An electron in a layer with image forces and an electric field: hypervirial bounds

In effective atomic units, H = −½ d²/dz² − 0.25/z + z acts in the 1D continuum region 0 < z < 3, with ψ = 0 on both walls. The 1/z term is the attraction to an image charge. The electric force is 1, towards the left wall. Use moments of the density to locate E, the lowest level, and its force on the wall at z = R = 3, meaning −∂E/∂R at fixed potential.

Bounds, including intermediate ones, are rounded outwards (lower ones down, upper ones up), and the e at which the search starts is rounded down. Gaps come from the printed numbers.

With z = 3x and e = 18E, u = ψ obeys −u″ + Qu = eu, where Q = −(3/2)/x + 54x. Let ∫u² dx = 1 and w = u′(1)². For g(0) = 0, the commutator with g∂ + ∂g gives ⟨Dg⟩ = g(1)w, where Dg = ½g‴ + 2(e − Q)g′ − Q′g. So
  g = x: w = 2e + (3/2)⟨1/x⟩ − 162⟨x⟩
  g = x²: w = 4e⟨x⟩ + 9/2 − 270⟨x²⟩
  g = x³: w = 6e⟨x²⟩ + 3 + (15/2)⟨x⟩ − 378⟨x³⟩
  g = x⁴: w = 8e⟨x³⟩ + 12⟨x⟩ + (21/2)⟨x²⟩ − 486⟨x⁴⟩
  g = x⁵: w = 10e⟨x⁴⟩ + 30⟨x²⟩ + (27/2)⟨x³⟩ − 594⟨x⁵⟩
  g = x⁶: w = 12e⟨x⁵⟩ + 60⟨x³⟩ + (33/2)⟨x⁴⟩ − 702⟨x⁶⟩
  g = x⁷: w = 14e⟨x⁶⟩ + 105⟨x⁴⟩ + (39/2)⟨x⁵⟩ − 810⟨x⁷⟩
If Dg > 0 inside and g(1) ≤ 0, the two sides have opposite signs, so no level has that e. Dg is linear in e, so checking two energies excludes all between. The windows below are placed knowing the levels, from local-energy bounds.

The term z is at least 0. Removing the wall at z = 3 lowers every level, to the Coulomb level n = 1, so E ≥ −0.25²/(2·1²) = −0.03125. The search therefore starts at e = −1.

g = x − 6x² + 10x³ − 6x⁴ has g(1) = −1 and
  x·Dg = e(2x − 24x² + 60x³ − 48x⁴) + 3/2 + 3x − 159x² + 1557x³ − 3780x⁴ + 2916x⁵.
At e = −1 that is 3/2 + x − 135x² + 1497x³ − 3732x⁴ + 2916x⁵, which stays above 1.3 on 0 < x < 1, coming closest near x = 0.07.
At e = 18 that is 3/2 + 39x − 591x² + 2637x³ − 4644x⁴ + 2916x⁵, which stays above 0.17 on 0 < x < 1, coming closest near x = 0.23.
This excludes −1 ≤ e ≤ 18.

g = 8x + 9x² − 220x³ + 581x⁴ − 606x⁵ + 227x⁶ has g(1) = −1 and
  x·Dg = e(16x + 36x² − 1320x³ + 4648x⁴ − 6060x⁵ + 2724x⁶) + 12 − (1239/2)x + 4026x² − (29019/2)x³ + 88599x⁴ − (557241/2)x⁵ + 359964x⁶ − 159354x⁷.
At e = 18 that is 12 − (663/2)x + 4674x² − (76539/2)x³ + 172263x⁴ − (775401/2)x⁵ + 408996x⁶ − 159354x⁷, which stays above 0.41 on 0 < x < 1, coming closest near x = 0.14.
At e = 23 that is 12 − (503/2)x + 4854x² − (89739/2)x³ + 195503x⁴ − (836001/2)x⁵ + 422616x⁶ − 159354x⁷, which stays above 0.18 on 0 < x < 1, coming closest near x = 0.23.
This excludes 18 ≤ e ≤ 23.

g = x − 62x² + 429x³ − 1138x⁴ + 1458x⁵ − 916x⁶ + 228x⁷ has g(1) = 0 and
  x·Dg = e(2x − 248x² + 2574x³ − 9104x⁴ + 14580x⁵ − 10992x⁶ + 3192x⁷) + 3/2 + 1008x − (21201/2)x² + 48531x³ − 197439x⁴ + 561894x⁵ − 861606x⁶ + 643032x⁷ − 184680x⁸.
At e = 37 that is 3/2 + 1082x − (39553/2)x² + 143769x³ − 534287x⁴ + 1101354x⁵ − 1268310x⁶ + 761136x⁷ − 184680x⁸, which stays above 0.34 on 0 < x < 1, coming closest near x = 0.46.
At e = 44 that is 3/2 + 1096x − (43025/2)x² + 161787x³ − 598015x⁴ + 1203414x⁵ − 1345254x⁶ + 783480x⁷ − 184680x⁸, which stays above 1.4 on 0 < x < 1, coming closest near x = 0.58.
This excludes 37 ≤ e ≤ 44.

Local-energy bounds show that the lowest level is the only one between e = 23 and 37, with the next Δ ≈ 33.9 higher. For each degree of g, linear programs extend chains of excluded windows inwards from those two values until the steps become small, each aimed part of the way to the known level and checked exactly. On what is left, any g with g(1) = 1 puts w between the extremes of Dg.
degree | new windows | e ≥ | e ≤ | gap/Δ | w ≥ | w ≤ | seconds
4 | 0 | 23 | 37 | 0.41 | 0 | 11 | 0.06
6 | 2 | 23 | 37 | 0.41 | 0.0 | 7.3 | 0.1
8 | 11 | 27.8 | 32.1 | 0.13 | 1.4 | 4.7 | 0.3
10 | 9 | 28.5 | 31.3 | 0.083 | 2.7 | 4.0 | 0.3
12 | 25 | 28.65 | 29.28 | 0.019 | 2.82 | 3.08 | 0.7
14 | 13 | 28.69 | 29.11 | 0.012 | 2.83 | 3.01 | 0.6
16 | 4 | 28.71 | 29.09 | 0.011 | 2.84 | 3.00 | 0.4
The best of these give 1.595 ≤ E ≤ 1.617, and the force w/(2R³) = w/54 lies between 0.0525 and 0.0556.

The eigenfunction has e ≈ 28.739, ⟨1/x⟩ ≈ 3.539, ⟨x⟩ ≈ 0.3700 and ⟨x²⟩ ≈ 0.1636 (uncertified), so the first relation reads w ≈ 57.478 + 5.309 − 59.940 ≈ 2.85.